Hydrogen at the focus of a hard spheroid

Let r₁ and r₂ be the distances from z = −3 and z = 3 on the axis. An electron is kept to r₁ + r₂ < 9, with ψ = 0 on the boundary and H = −½∇² − 1/r₂, in atomic units. Enclose E, the lowest level with L_z = 2, in the 3D continuum.

Bounds are rounded outwards (lower ones down, upper ones up), as are the least and greatest ratios before they are added. Gaps come from the printed numbers.

Removing the wall gives E ≥ −1/18. The ball of radius 1.5 about the nucleus fits inside, so a local-energy bound in it gives E ≤ 6.285. The ball of radius 7.5 contains the cavity, so a local-energy bound in it gives E ≥ 0.06833.

With ξ, η = (r₁ ± r₂)/6 and ψ = (x + iy)² f(ξ)g(η), 2r₁r₂(H − ε)ψ/ψ = α(ξ) + β(η), where
  αf = (1 − ξ²)f″ − 6ξf′ − (18εξ² + 6ξ)f,
  βg = (η² − 1)g″ + 6ηg′ + (18εη² − 6η)g.
For positive f and g that vanish at the wall, min α + min β ≥ 0 proves E ≥ ε, and max α + max β ≤ 0 proves E ≤ ε, since (H − ε)ψ/ψ then has one sign (Barta). Put ξ = 1 + ½t in f and η = 1 − 2t in g, with derivatives in t from now on. When a quotient's numerator and denominator are expanded in t^j(1 − t)^(n − j), it is a weighted mean of the ratios of their coefficients.

At ε = 0.9:
  αf = −(4t + t²)f″ − (12 + 6t)f′ − (22.2 + 19.2t + 4.05t²)f, and a finite α needs f″(1) = −(18/5)f′(1),
  f = (1 − t)(19 − 19t + 5t²) = 19 − 38t + 24t² − 5t³,
  α = (34.2 − 27t + 56.85t² − 19.05t³ − 20.25t⁴)/(19 − 19t + 5t²),
  with ratios 34.2/19 ≈ 1.800, 109.8/57 ≈ 1.926, 181.05/62 ≈ 2.920, 150.45/29 ≈ 5.188, 24.75/5 ≈ 4.950.
  βg = −(t − t²)g″ − (3 − 6t)g′ + (10.2 − 52.8t + 64.8t²)g,
  g = 3 + 9t − 13t² − 3t³ + 5t⁴,
  β = (3.6 + 91.4t − 550.4t² + 1047t³ − 453t⁴ − 458.4t⁵ + 324t⁶)/(3 + 9t − 13t² − 3t³ + 5t⁴),
  with ratios 3.6/3 ≈ 1.200, 113/27 ≈ 4.185, −39.4/77 ≈ −0.512, −168.6/95 ≈ −1.775, 353.6/53 ≈ 6.672, 53.6/12 ≈ 4.467, 4.2/1 ≈ 4.200.
Since 1.80 − 1.78 > 0, E ≥ 0.9.

At ε = 1.2:
  αf = −(4t + t²)f″ − (12 + 6t)f′ − (27.6 + 24.6t + 5.4t²)f,
  f = (1 − t)(37 − 36t + 9t²) = 37 − 73t + 45t² − 9t³,
  α = (−145.2 − 42.6t + 221.4t² − 27t³ − 48.6t⁴)/(37 − 36t + 9t²),
  with ratios −145.2/37 ≈ −3.924, −623.4/112 ≈ −5.566, −777.6/123 ≈ −6.322, −292.8/58 ≈ −5.048, −42/10 ≈ −4.200.
  βg = −(t − t²)g″ − (3 − 6t)g′ + (15.6 − 74.4t + 86.4t²)g,
  g = 4 + 18t + 3t² − 72t³ + 23t⁴ + 69t⁵ − 55t⁶ + 11t⁷,
  β = (8.4 + 67.2t + 175.2t² − 2071.2t³ + 4387.8t⁴ − 765.6t⁵ − 8327.4t⁶ + 11149.2t⁷ − 5570.4t⁸ + 950.4t⁹)/(4 + 18t + 3t² − 72t³ + 23t⁴ + 69t⁵ − 55t⁶ + 11t⁷),
  with ratios 8.4/4 ≈ 2.100, 142.8/54 ≈ 2.644, 1015.2/291 ≈ 3.489, 1742.4/789 ≈ 2.208, 461.4/1166 ≈ 0.396, 1999.8/973 ≈ 2.055, 1665/460 ≈ 3.620, 246.6/121 ≈ 2.038, 34.8/17 ≈ 2.047, 3.6/1 ≈ 3.600.
Since −3.92 + 3.62 < 0, E ≤ 1.2.

Polynomials fitted to flatten α and β do better, and are checked exactly. Numerical solutions guide the fits and each ε. The ranges are taken at ε ≈ E, and gaps are relative to the rise 1.13 above the free level.
degree | range of α | range of β | lower | upper | relative gap | seconds
2 | 34 | 11 | 0.5 | 2.6 | 1.9 | 0.1
3 | 0.68 | 4.0 | 0.99 | 1.36 | 0.33 | 0.1
4 | 0.63 | 2.2 | 1.02 | 1.16 | 0.12 | 0.1
6 | 0.0034 | 0.21 | 1.0690 | 1.0778 | 0.0078 | 0.1
8 | 1.0e-5 | 0.012 | 1.07280 | 1.07329 | 4.3e-4 | 0.09
11 | 1.6e-9 | 2.4e-5 | 1.07304077 | 1.07304175 | 8.7e-7 | 0.2
15 | 1.7e-13 | 4.9e-9 | 1.07304126144 | 1.07304126165 | 1.9e-10 | 0.2
α and β approach the separation constants −1.869 and 1.869 (uncertified).

Varying the wall's ξ:
wall's ξ | lower | upper
1.35 | 1.737688 | 1.737689
1.5 | 1.073041 | 1.073042
1.7 | 0.640567 | 0.640568
1.9 | 0.411366 | 0.411367